Cutting a cube into fragments: lower bounds in the Hubbard model

The eight sites have one orbital each, and the 12 bonds are 1–2–3–4, 5–6–7–8, 1–4, 1–5, 2–6, 3–7, 4–8 and 5–8. The Hamiltonian is H = −t Σ hᵢⱼ + U Σ nᵢ↑nᵢ↓, where hᵢⱼ = Σσ (c†ᵢσ cⱼσ + h.c.) hops along a bond. Here t = 1 and U = 8, so energies are in units of t.

We bound E₀, the lowest energy of this finite lattice model with seven electrons, using interacting pieces of at most six sites.

Bounds are rounded outwards (lower ones down, upper ones up), unless marked “about”. Gaps and percentages come from the printed numbers.

From above, the best determinant found gives −3.847 and a Lanczos vector of spin 1/2 over 3920 determinants gives E₀ ≤ −4.911, with a hopping energy of −7.11. For a lower bound, put xᵢ = nᵢ − 1 and qᵢ = xᵢ²/2. Since Σxᵢ = −1, the on-site terms equal 8Σqᵢ − 4, and any multiple μ(Σxᵢ + 1) can be subtracted. If H is cut into pieces, E₀ is at least the sum of their lowest eigenvalues, each taken over all electron numbers N and spins S (Anderson's bound).

Start with the connected triples. Each term is shared equally among those of the 24 pieces that contain it. Here μ = −2.4, which leaves a constant of −1.6. Like pieces share a row.

piece | how many | N, S | energy ≥
−0.25(h₁₂ + h₂₃) + (8/9)(q₁ + q₂ + q₃) + (4/15)(x₁ + x₂ + x₃) | 24 | 3, 1/2 | −0.3345

So E₀ ≥ −1.6 − 24×0.3345 = −9.6280. The pieces' ground states disagree: ⟨q₁⟩ is 0.066 in {1, 2, 3} but 0.113 in {1, 4, 5} (the symmetry-averaged trial state has 0.097). Moving a little of a term to the piece where it contributes the higher energy raises the sum.

The next table tunes the shares, then adds a free-electron piece that spans the whole graph (its minimum is −Σ|one-electron levels|), and then lets overlapping pieces trade terms Sᵢ·Sⱼ, xᵢxⱼ and longer hops that cancel in the sum. Each entry has its own tuned μ.

pieces | how many | sites in each | equal | tuned | free piece | trades | gap/hopping energy | seconds
bonds | 12 | 2 | −12.64 | −12.64 | −9.76 | −9.76 | 68% | 0.07
stars (a site and its neighbours) | 8 | 4 | −8.02 | −7.32 | −7.32 | −7.27 | 33% | 0.2
connected triples | 24 | 3 | −9.63 | −9.36 | −8.82 | −8.38 | 49% | 0.1
squares | 6 | 4 | −6.50 | −6.50 | −6.50 | −6.50 | 22% | 0.2
connected sets of four | 38 | 4 | −8.41 | −6.50 | −6.50 | −6.48 | 22% | 0.8
fused squares (joined in pairs where they share a bond) | 12 | 6 | −6.04 | −5.73 | −5.73 | −5.68 | 11% | 4.8

For the fused squares, the three steps remove 27%, 0% and 4% of the equal shares' gap. Without the free piece, the tuned bonds do worse than simply dropping U, which gives about −11.00.

Here is a whole certificate on the fused squares, with the shares from the column “tuned” rounded. Here μ = −2.56, which leaves a constant of −1.44. Copies are images under the symmetries of H. A piece's slack is its mean in the symmetry-averaged trial state less its bound.

piece | copies | N, S | energy ≥ | slack
−0.22h₁₂ − 0.15(h₁₄ + h₁₅ + h₂₃ + h₂₆) − 0.09(h₃₄ + h₅₆) + (217/150)(q₁ + q₂) + 0.61(q₃ + q₄ + q₅ + q₆) + (31/75)(x₁ + x₂) + 0.22(x₃ + x₄ + x₅ + x₆) | 12 | 5, 1/2 | −0.367 | 0.078

So E₀ ≥ −1.44 − 12×0.367 = −5.844. The best entry in the table of all the cuts gives −5.68 ≤ E₀ ≤ −4.911.